Three-photon Rabi model with a Kerr term: seventh level of a sector

A doublet (σz = ±1, σ₊ = σ₋† = |↑⟩⟨↓|) couples to an untruncated oscillator a. In units of a's quantum,
H = a†a + 0.1σz + 0.05a†²a² + 0.15(a³ + a†³)(σ₊ + σ₋).
Enclose the seventh-lowest eigenvalue E among the states that H connects to |0,↓⟩ (no quanta).

Bounds are rounded outwards (lower ones down, upper ones up). Gaps come from the printed numbers.

a³σ₊ annihilates |0,↓⟩, and a†³σ₊ and a†³σ₋ alternately generate |0,↓⟩, |3,↑⟩, |6,↓⟩, |9,↑⟩, |12,↓⟩, …. In this chain d(n) = ⟨n|H|n⟩ and β(n) = ⟨n−1|H|n⟩², counting sites from 0.
|6j,↓⟩: d(2j) = 6j − 0.1 + 0.05(6j)(6j−1) = 1.8j² + 5.7j − 0.1, β(2j) = 0.0225(6j)(6j−1)(6j−2).
|6j+3,↑⟩: d(2j+1) = (6j+3) + 0.1 + 0.05(6j+3)(6j+2) = 1.8j² + 7.5j + 3.4, β(2j+1) = 0.0225(6j+3)(6j+2)(6j+1).
Thus d = −0.1, 3.4, 7.4, 12.7, 18.5, 25.6, 33.2, 42.1, … and β = 0, 0.135, 2.7, 11.34, 29.7, 61.425, 110.16, 179.55, ….

For any weight q > 0, a link can lower the energy by at most qψ(n)² + (β/q)ψ(n−1)², by a completed square. So H ≥ diag R, with R(n) = d(n) − q(n) − β(n+1)/q(n+1) and q(0) = 0. For the tail, q(2j) = 0.03(6j)(6j−1) and q(2j+1) = 0.03(6j+3)(6j+2) give
R(2j) = 1.8j² + 5.7j − 0.1 − 0.03(6j)(6j−1) − 0.75(6j+1) = 0.72j² + 1.38j − 0.85,
R(2j+1) = 1.8j² + 7.5j + 3.4 − 0.03(6j+3)(6j+2) − 0.75(6j+4) = 0.72j² + 2.1j + 0.22.
Beyond site 17, R(n) ≥ R(18) = 69.89 ≥ x = 26.064, so there the pivots of H − x, eliminated inwards by p(n) = d(n) − x − β(n+1)/p(n+1), are at least q(n). From q(18) = 85.86, rounding down:
p(17): 152.536 − 3348.54/85.86 → 113.536
p(16): 134.636 − 2811.375/113.536 → 109.874
p(15): 118.036 − 2334.96/109.874 → 96.784
p(14): 101.936 − 1915.65/96.784 → 82.142
p(13): 87.136 − 1549.8/82.142 → 68.268
p(12): 72.836 − 1233.765/68.268 → 54.763
p(11): 59.836 − 963.9/54.763 → 42.234
p(10): 47.336 − 736.56/42.234 → 29.896
p(9): 36.136 − 548.1/29.896 → 17.802
p(8): 25.436 − 394.875/17.802 → 3.254
p(7): 16.036 − 273.24/3.254 → −67.935
p(6): 7.136 + 179.55/67.935 → 9.778
p(5): −0.464 − 110.16/9.778 → −11.731
p(4): −7.564 + 61.425/11.731 → −2.328
p(3): −13.364 + 29.7/2.328 → −0.607
p(2): −18.664 + 11.34/0.607 → 0.018
p(1): −22.664 − 2.7/0.018 → −172.664
p(0): −26.164 + 0.135/172.664 → −26.164
With six negative pivots, Sylvester's law of inertia allows at most six levels below x, so E ≥ 26.064.

Cutting the chain after site 17 can only raise each level (Ritz). At x = 26.066, rounding up:
p(17): 152.534 → 152.534
p(16): 134.634 − 2811.375/152.534 → 116.203
p(15): 118.034 − 2334.96/116.203 → 97.941
p(14): 101.934 − 1915.65/97.941 → 82.375
p(13): 87.134 − 1549.8/82.375 → 68.321
p(12): 72.834 − 1233.765/68.321 → 54.776
p(11): 59.834 − 963.9/54.776 → 42.237
p(10): 47.334 − 736.56/42.237 → 29.896
p(9): 36.134 − 548.1/29.896 → 17.801
p(8): 25.434 − 394.875/17.801 → 3.252
p(7): 16.034 − 273.24/3.252 → −67.988
p(6): 7.134 + 179.55/67.988 → 9.775
p(5): −0.466 − 110.16/9.775 → −11.735
p(4): −7.566 + 61.425/11.735 → −2.331
p(3): −13.366 + 29.7/2.331 → −0.624
p(2): −18.666 + 11.34/0.624 → −0.492
p(1): −22.666 + 2.7/0.492 → −17.178
p(0): −26.166 + 0.135/17.178 → −26.158
Seven are negative, so E < 26.066.

Likewise, with more digits and enough sites to converge, for levels 1 to 8:
level | uncoupled | lower | upper
1 | −0.1 | −0.1432 | −0.1431
2 | 3.4 | 2.6306 | 2.6307
3 | 7.4 | 5.5951 | 5.5952
4 | 12.7 | 9.3548 | 9.3549
5 | 18.5 | 14.0977 | 14.0978
6 | 25.6 | 19.6351 | 19.6352
7 | 33.2 | 26.0647 | 26.0648
8 | 42.1 | 33.4770 | 33.4771
Levels 1 and 2 stay at least 2.77 apart.

Levels 6 to 8 have the mean spacing D ≈ 6.92. Each row is a separate certificate, whose pivots keep more digits than the worked ones.
last site kept | lower (pivots) | upper (chain cut there) | gap/D | time
6 | 13.0 (tail) | 41.6 | 4.1 | 5 ms
8 | 20.1 (tail) | 30.6 | 1.5 | 6 ms
11 | 25.61 | 26.52 | 0.13 | 6 ms
14 | 26.051 | 26.077 | 0.0038 | 6 ms
17 | 26.06468 | 26.06487 | 2.7e-5 | 6 ms
21 | 26.064777442 | 26.064777533 | 1.3e-8 | 6 ms
(tail): set by the least R further out.

The uncertified eigenvector's largest weights are 25% on |12,↓⟩, 16% on |27,↑⟩ and 13% on |24,↓⟩, with ⟨a†a⟩ ≈ 20.1 and ⟨σz⟩ ≈ −0.257.